Delsarte–Yudin bounds for 39 pure states on ℂP² with the flat-topped repulsion exp(−(r/0.7)⁴)

N = 39 pure states of a system with 3 levels act as classical particles. Unit vectors x and y have the distance r = √(1 − |⟨x,y⟩|²). The energy E sums exp(−(r/0.7)⁴) over all 741 pairs, and E₀ is its minimum. Particles may coincide.

Bounds are rounded outwards (lower ones down, upper ones up). Gaps and the slack on the trial come from the printed bounds.

Write exp(−(r/0.7)⁴) as f(t), with t = |⟨x,y⟩|². The zonal polynomials of ℂP² are P₁ = (3t − 1)/2, P₂ = (10t² − 8t + 1)/3, P₃ = (35t³ − 45t² + 15t − 1)/4, P₄ = (126t⁴ − 224t³ + 126t² − 24t + 1)/5, P₅ = (462t⁵ − 1050t⁴ + 840t³ − 280t² + 35t − 1)/6, … By the addition theorem, each structure factor S_k = 1 + (2/39) Σ_pairs P_k(t) is a sum of squares. For h = Σ c_k P_k,
E = 760.5 c₀ − 19.5 h(1) + Σ_pairs (f − h) + 19.5 Σ_(k≥1) c_k S_k,
so E₀ ≥ 760.5 c₀ − 19.5 h(1) if h ≤ f and c₁, c₂, … ≥ 0. Numerically f = 0.236 + 0.689 P₁ + 0.340 P₂ − 0.137 P₃ − 0.138 P₄ − 0.0113 P₅ + 0.0168 P₆ + … The negative P₃ term rules out h = f.

Linear programs find h, and interval arithmetic proves h ≤ f. The dual optimum (uncertified) gives a particle w partners at each contact point t, and its first negative S_k shows the least degree worth trying next.
degree | t (w) with w ≥ 0.01 | f(t) | lower bound | next S_k ≤ −0.002 (k ≤ 20) | seconds
1 | 0.316 (38) | 0.142 | 105.4 | S₂ = −5.7 | 0.03
2 | 0.25 (34.7), 1 (3.3) | 0.096, 1 | 129.937 | – | 0.03

The best of 300 descents puts the particles on 9 sites, to within r = 0.02: 3 sites holding 5 and 6 sites holding 4. Pairs of sites lie at t = 0.228 (×3), 0.243 (×6), 0.244 (×6), 0.252 (×6), 0.253 (×6), 0.262 (×6), 0.268 (×3). Its S_k start 0.017, 0.098, 8.6, 3.4, 2.8, 6.2. Its verified energy gives 129.937 ≤ E₀ ≤ 130.640. Random positions average 175.15, so the correlation energy (the amount that the upper bound saves) is 44.51. Relative to the correlation energy, the gap is 57% at degree 1 and 1.6% at 2.

A short certificate is exactly
h = 0.1964 + 0.561 P₁ + 0.242 P₂,
with h ≤ f proved on 10 subintervals. It has h(1) = 0.9994 against f(1) = 1, so E₀ ≥ 129.873. Its slack on the trial is 0.767. From unrounded values, the S_k supply 85.1% of that, including S₁ (25.0%) and S₂ (60.1%). The table shares out the rest, assigning the trial's pairs to the nearest local minimum of f − h.
t | P₁, P₂ | f | h | pairs | share of slack
0.25 | −0.125, −0.125 | 0.0961 | 0.0960 | 675 | 9.7%
1 | 1, 1 | 1.0000 | 0.9994 | 66 | 5.2%

The same h gives E₀ ≥ 0.0982N² − 0.4997N for every N.
N | lower | trial's sites × occupancy | upper
37 | 115.946 | 1×5 + 8×4 | 116.321
38 | 122.812 | 2×5 + 7×4 | 123.424
39 | 129.873 | 3×5 + 6×4 | 130.640
40 | 137.132 | 4×5 + 5×4 | 137.976
41 | 144.586 | 5×5 + 4×4 | 145.428

Must particles come close? If all pairs have r ≥ r₀, h ≤ f is only needed there, and degree 20 gives E ≥ 129.984 for r₀ = 0.02, E ≥ 130.231 for r₀ = 0.05 and E ≥ 131.113 for r₀ = 0.1. The last exceeds the upper bound, so every ground state has a pair with r < 0.1.